Bottom of the lowest band, from local energies, in a hexagonal lattice with space group P6₃/mmc

A particle in the infinite continuum has H = −∇² + V, where

V = 0.3 C₁ − 0.3 C₂
C₁ = [sin x − sin y − sin(x − y)] sin z
C₂ = cos(2x − y) + cos(x − 2y) + cos(x + y)

The coordinates are the phases bᵢ·r of the cell's reciprocal basis, so ∇² = ∂x² + ∂x∂y + ∂y² + 0.5∂z², with energies in units of ħ²b₁²/2m. Reciprocal vectors G = (h, j, l) have integer entries, and |G|² = h² + hj + j² + 0.5l². Bound the least energy E₀, which is measured from V's mean.

Bounds are rounded outwards (lower ones down, upper ones up). Percentages come from the printed numbers.

Term by term V ≥ −(0.3×3 + 0.3×3) = −1.8, and subdividing the cell proves V ≥ v = −1.68. To improve on E₀ ≥ −1.68, write H = (∇ + ∇S)†·(∇ + ∇S) + ε, with S real and periodic. Here ε = V + ∇²S − |∇S|² is the local energy of exp(−S). The first term is nonnegative and annihilates exp(−S), so min ε ≤ E₀ ≤ max ε (Barta).

Build S from C₁ and C₂. Each symmetrized wave C below has −∇²C = tC, so its coefficient in ∇Cᵢ·∇Cⱼ is that in CᵢCⱼ times (tᵢ + tⱼ − t)/2.

wave | t | size at most
C₁ | 1.5 | 3
C₂ | 3 | 3
C₃ = cos x + cos y + cos(x − y) | 1 | 3
C₄ = cos 2z | 2 | 1
C₅ = [cos x + cos y + cos(x − y)] cos 2z | 3 | 3
C₆ = cos 2x + cos 2y + cos(2x − 2y) | 4 | 3
C₇ = [sin 2x − sin 2y − sin(2x − 2y)] sin z | 4.5 | 3
C₈ = [cos(2x − y) + cos(x − 2y) + cos(x + y)] cos 2z | 5 | 3
C₉ = [cos 2x + cos 2y + cos(2x − 2y)] cos 2z | 6 | 3
C₁₀ = [sin(3x − 2y) − sin(3x − y) + sin(2x − 3y) − sin(2x + y) − sin(x − 3y) + sin(x + 2y)] sin z | 7.5 | 6
C₁₁ = cos 3x + cos 3y + cos(3x − 3y) | 9 | 3
C₁₂ = cos(4x − 2y) + cos(2x − 4y) + cos(2x + 2y) | 12 | 3

C₁² = 3/4 − (1/2) C₃ − (3/4) C₄ + (1/2) C₂ + (1/2) C₅ − (1/4) C₆ − (1/2) C₈ + (1/4) C₉, so |∇C₁|² = 9/8 − (1/2) C₃ − (3/8) C₄ + (1/8) C₆ + (1/2) C₈ − (3/8) C₉
C₁C₂ = C₁ − C₇ − (1/2) C₁₀, so ∇C₁·∇C₂ = (3/2) C₁ + (3/4) C₁₀
C₂² = 3/2 + C₂ + C₁₁ + (1/2) C₁₂, so |∇C₂|² = 9/2 + (3/2) C₂ − (3/2) C₁₁ − (3/2) C₁₂

For S = s₁C₁ + s₂C₂, ε has mean −1.125 s₁² − 4.5 s₂², and its terms include C₁ times 0.3 − 1.5 s₁ − 3 s₁s₂ and C₂ times −0.3 − 3 s₂ − 1.5 s₂².

The coefficients 0.2 and −0.1 would make ∇²S cancel V. Tuned for a term-by-term estimate, S = 0.22 C₁ − 0.1 C₂ gives
ε = −0.09945 + 0.036 C₁ − 0.015 C₂ + 0.0242 C₃ + 0.01815 C₄ − 0.00605 C₆ − 0.0242 C₈ + 0.01815 C₉ + 0.033 C₁₀ + 0.015 C₁₁ + 0.015 C₁₂.
The waves add up to at most 0.6770 in size, so E₀ ≥ −0.777.

Tuned for the true minimum, S = 0.21 C₁ − 0.082 C₂ gives
ε = −0.0798705 + 0.03666 C₁ − 0.064086 C₂ + 0.02205 C₃ + 0.0165375 C₄ − 0.0055125 C₆ − 0.02205 C₈ + 0.0165375 C₉ + 0.02583 C₁₀ + 0.010086 C₁₁ + 0.010086 C₁₂.
Subdivision proves −0.319 ≤ ε ≤ 0.09 everywhere.

Since min ε is concave in S, it can be maximized numerically, and then proved by subdivision. The listed waves join S in order of their terms' sizes in the last ε above. The shortfall is measured from the upper end of −0.12039 ≤ E₀ ≤ −0.12038, which Ritz's method and a Schur complement give in 744 fully symmetric functions (the ground state is positive, so it has that symmetry).

waves in S | rounded coefficients of C₁, C₂ | E₀ ≥ | relative shortfall | time
C₁ and C₂ | 0.22, −0.083 | −0.318 | 164% | 0.1 s
+ C₃, C₁₀ | 0.22, −0.096 | −0.198 | 64% | 1.1 s
+ C₈, C₉, C₁₁ | 0.24, −0.097 | −0.165 | 37% | 0.8 s
+ C₄, C₅, C₆, C₇, C₁₂ | 0.25, −0.100 | −0.152 | 26% | 0.9 s
+ 12 more from the previous row's ε | 0.25, −0.10 | −0.1269 | 5.4% | 1.3 s

Second-order perturbation theory gives −0.3²×(3/4)/1.5 − 0.3²×(3/2)/3 ≈ −0.09000, which is provably too high, by about 25% of |E₀|.

Scale V by λ, and compare the first row's bound and relative shortfall with those of the Schur complement on the 6 functions of least t, which lowers λV among the rest to a floor proved afresh for each λ. Barta's bounds use the unrounded coefficients.

λ | E₀ at most | floor of λV | rounded coefficients in S | Barta | Schur
0.25 | −0.00600196 | −0.42 | 0.055, −0.025 | −0.01668 (178%) | −0.00600270 (0.012%)
1 | −0.12038 | −1.68 | 0.22, −0.083 | −0.318 (164%) | −0.1224 (1.7%)
4 | −2.56 | −6.72 | 0.56, −0.19 | −3.16 (23%) | −3.93 (54%)
16 | −18.07 | −26.9 | 1.2, −0.40 | −18.79 (4.0%) | −26.7 (48%)

Barta's bound is the higher only at λ = 4 and 16.